Free energy of the spin-½ Ising ferromagnet in a tilted field on the kagome lattice at T = 2

The infinite kagome lattice has sites A, B and C in each cell (x,y). The bonds are A–B, A–B(−1,0), A–C, A–C(0,−1), B–C, B–C(1,−1) and their translates, where a bare letter means cell 0. Each site has Pauli matrices X, Y, Z, and H is the sum of −ZᵢZⱼ over bonds and −2 Xᵢ − Zᵢ over sites. Bound f = −T ln tr e^(−H/T) per site.

Bounds are rounded outwards (lower ones down, upper ones up). Gaps and their scale Δ come from the printed numbers, and Δ is rounded up.

Cover the lattice with copies of a tile of N sites. The product of their Gibbs states gives Nf ≤ −T ln tr e^(−H_tile/T) + ⟨cut bonds⟩ (Gibbs–Bogoliubov). For a lower bound, put bonds related by H's symmetries in one class, and divide each coupling in the tile by the share of its class that the tiles keep. H is then the mean of that tiling's symmetric images, and as f is concave in H, Nf is at least the scaled tile's free energy.

The tile 1 = A, 2 = B, 3 = C has these levels.
the characteristic polynomial has the factor E⁴ + 4E³ − 52E² − 144E + 144, and the levels are −7.973, −3.446, 1 − √5 (×2), 0.791, 1 + √5 (×2), 6.628
With them unrounded, the trace is e^(3.98634) + e^(1.7232) + 2e^(0.6180) + e^(−0.395) + 2e^(−1.618) + e^(−3.31) ≈ 64.28, and the cut bonds add −1.133, so f ≤ −3.1531. Scaling 1–2, 1–3, 2–3 by 2 makes the trace e^(5.11002) + e^(2.4749) + 2e^(0.118) + e^(−0.012) + 2e^(−2.12) + e^(−3.57) ≈ 181.06, so f ≥ −3.4659.

These are the bounds from the most compact tiles found, with times that leave out that search.
N | bonds kept | f ≥ | f ≤ | time
3 | 3 of 6 | −3.4659 | −3.1531 | 0.02 s
6 | 7 of 12 | −3.4455 | −3.2336 | 0.01 s
9 | 12 of 18 | −3.4558 | −3.2850 | 0.4 s

Now order the sites by y, then x, then letter. Give each a shield, a few earlier sites, and let h be its bonds to earlier sites plus its field. By strong subadditivity, f is at least the mean over sites of ⟨h⟩ − T[S(site and shield) − S(shield)]. Each term alone is at least −T ln λmax(R), where R is e^(−h/T) traced over the site.
A has the earlier neighbours B(−1,0), C(0,−1), and R has eigenvalues 3.386 (×3), 6.231. Its shield then grows by C(1,−1), C(−1,0).
B has the earlier neighbours A, C(1,−1), and R has eigenvalues 3.386 (×3), 6.231. Its shield then grows by C(2,−1), C(−1,0).
C has the earlier neighbours B, A, and R has eigenvalues 3.386 (×3), 6.231. Its shield then grows by C(−1,0), C(2,−1).
So −(2/3) ln(6.231 × 6.231 × 6.231) gives f ≥ −3.66. The Markov entropy decomposition instead minimizes that mean over density matrices that agree wherever their images under H's symmetries overlap, with shields grown to k sites. Its gap to the best tiling's f ≤ −3.2850 is given relative to Δ = 2.04, the most that the best lower bound lets f lie below −T ln 2.
k | unknown averages | f ≥ | gap/Δ | time
2 | 26 | −3.4184 | 6.5% | 0.1 s
3 | 192 | −3.4164 | 6.4% | 0.4 s
4 | 1053 | −3.4164 | 6.4% | 7 s

These are some uncertified averages in the density matrices that attain those bounds, with a dash where none of them holds the sites.
average | k = 2 | k = 3 | k = 4
⟨ZZ⟩ on A, B | 0.807 | 0.810 | 0.810
⟨X⟩ on A | 0.402 | 0.401 | 0.401
⟨Z⟩ on A | 0.888 | 0.894 | 0.894
⟨ZZ⟩ on A, C(1,−1) | 0.840 | 0.800 | 0.800
⟨ZZ⟩ on B(−1,0), C(1,−1) | – | 0.800 | 0.800
⟨ZZ⟩ on C(0,−1), C(1,−1) | – | 0.800 | 0.800
⟨ZZ⟩ on A, C(2,−1) | – | 0.804 | 0.800

For comparison, the high-temperature series −T ln 2 − (7/2)T⁻¹ − (8/3)T⁻² − (13/12)T⁻³ is no bound. It is set beside the bounds on f here.
T | k = 3 ≥ | tiles ≤ | series
8 | −6.029 | −5.982 | −6.026
4 | −3.842 | −3.731 | −3.831
2 | −3.417 | −3.285 | −3.938
1 | −3.401 | −3.310 | −7.943
1/2 | −3.401 | −3.313 | −26.680